Ground-state energy of soft matter in 3 dimensions with the flat-topped repulsion exp(−(r/1.55)⁸)

Identical classical particles lie in 3 dimensions at mean density 1, with the pair energy v(r) = exp(−(r/1.55)⁸). They may coincide. Bound e₀, the infimum of the energy per particle e over all periodic configurations, with any cell and any number of particles in it.

Bounds are rounded outwards (lower ones down, upper ones up). Unless stated otherwise, gaps come from the printed bounds.

Poisson summation gives, for any smooth and rapidly falling radial h,
e = [ĥ(0) − h(0)]/2 + ½ Σ n (v − h)(r) + ½ Σ m ĥ(k),
where n is the mean number of partners at distance r, m ≥ 0 is the Bragg intensity at |k| > 0 (1 for each reciprocal vector of a lattice), and transforms use exp(−2πik·x). The first term is Cohn and Kumar's bound if h ≤ v and ĥ ≥ 0. Numerically v̂(0) = 13.87, and v̂ dips to −0.90 at k = 0.60, so h = v isn't allowed. The bcc crystal has its first Bragg shell at 1.122, and putting that at the dip would take (1.122/0.60)³ = 6.5 particles per site.

The best trial crystal from a wider scan, and four of its rivals, with each pair on a site costing v(0) = 1. Both v and e use the unrounded r, and e covers all shells, with the tail bounded.
crystal | per site | first three r (n) on other sites | v(r) | e, at most
fcc | 5 | 1.919 (60), 2.714 (30), 3.324 (120) | 0.00397, <10⁻¹², <10⁻¹² | 2.120
ideal hcp | 5 | 1.919 (60), 2.714 (30), 3.134 (10) | 0.00397, <10⁻¹², <10⁻¹² | 2.120
bcc | 5 | 1.866 (40), 2.154 (30), 3.047 (60) | 0.0122, 8.90×10⁻⁷, <10⁻¹² | 2.244
fcc | 6 | 2.04 (72), 2.884 (36), 3.533 (144) | 0.000125, <10⁻¹², <10⁻¹² | 2.505
ideal hcp | 6 | 2.04 (72), 2.884 (36), 3.331 (12) | 0.000125, <10⁻¹², <10⁻¹² | 2.505
Thick alternating slabs of two crystals do better: fcc with 5 per site (volume 0.98 per particle, e ≤ 2.160) and fcc with 4 per site (volume 1.18 per particle, e ≤ 1.710). The lever rule gives them 9/10 and 1/10 of the particles, so e₀ ≤ 2.115.

A certificate of degree 3. With x = 0.4πr² and y = πk²/0.4, the transform takes x, x², x³ times e⁻ˣ to 1.5 − y, 3.75 − 5y + y², 13.125 − 26.25y + 10.5y² − y³ times 0.4^(−3/2) e⁻ʸ. So
h = (0.998 + 0.0696x + 0.245x² − 0.0622x³) e⁻ˣ has
ĥ = 0.4^(−3/2) (1.204775 + 0.33815y − 0.4081y² + 0.0622y³) e⁻ʸ.
Interval arithmetic proves h ≤ v and ĥ ≥ 0. It's nearly tight at r = 0 (v = 1.000, h = 0.9980), r = 1.91 (v = 0.004911, h = 0.004833) and k = 0.7 (ĥ = 0.00061). With ĥ(0) = 4.7623 it gives e₀ ≥ 1.88.

Higher degrees, verified in the same way, with the best of five widths. Gaps are relative to the upper bound. The shells (uncertified) are the first with a weight over 0.001 in the relaxed optimum, the cheapest n, m ≥ 0 that obey Poisson's formula to that degree. No configuration need have them.
degree | x/πr² | r (n) | k (m) | lower bound | gap | seconds (for that width)
3 | 0.4 | 0 (3.48), 1.914 (66.6) | 0.703 (14.8) | 1.891 | 11% | 0.05
7 | 0.4 | 0 (3.6), 1.904 (62.5), 3.219 (170) | 0.688 (13.6), 1.158 (34.7) | 1.979 | 6.4% | 0.06
15 | 0.25 | 0 (3.62), 1.902 (61.9), 3.121 (117) | 0.686 (13.4), 1.126 (25.7) | 1.990 | 5.9% | 0.1
27 | 0.5 | 0 (3.62), 1.902 (61.9), 3.116 (115) | 0.686 (13.4), 1.124 (24.9) | 1.991 | 5.9% | 0.1
41 | 0.8 | 0 (3.62), 1.902 (61.9), 3.115 (115) | 0.686 (13.4), 1.123 (24.9) | 1.991 | 5.9% | 0.3
So 1.991 ≤ e₀ ≤ 2.115.

The gap, from unrounded values, shell by shell in the best trial state (within a slab, m is multiplied by its density):
crystal, per site | shell | n or m | share of gap
fcc, 5 | r = 0 | 4 | under 0.1%
fcc, 5 | r = 1.907 | 60 | 0.4%
fcc, 5 | k = 0.642 | 8.16 | 33.3%
fcc, 5 | k = 0.742 | 6.12 | 18.7%
fcc, 4 | r = 0 | 3 | under 0.1%
fcc, 4 | r = 1.883 | 48 | 0.7%
fcc, 4 | k = 0.65 | 6.78 | 1.9%
fcc, 4 | k = 0.751 | 5.08 | 2.1%
The density difference between the slabs, which is intensity near k = 0, supplies 6.3%. Farther shells supply 36.6%.

The last h also proves e₀ ≥ 2.491ρ − 0.5 at every density ρ. If no two particles are closer than r₀, h ≤ v is only needed beyond it, and degree 41 gives e ≥ 1.995 for r₀ = 0.05, e ≥ 2.009 for r₀ = 0.1 and e ≥ 2.133 for r₀ = 0.2. So no configuration that keeps all particles 0.2 apart can reach e₀.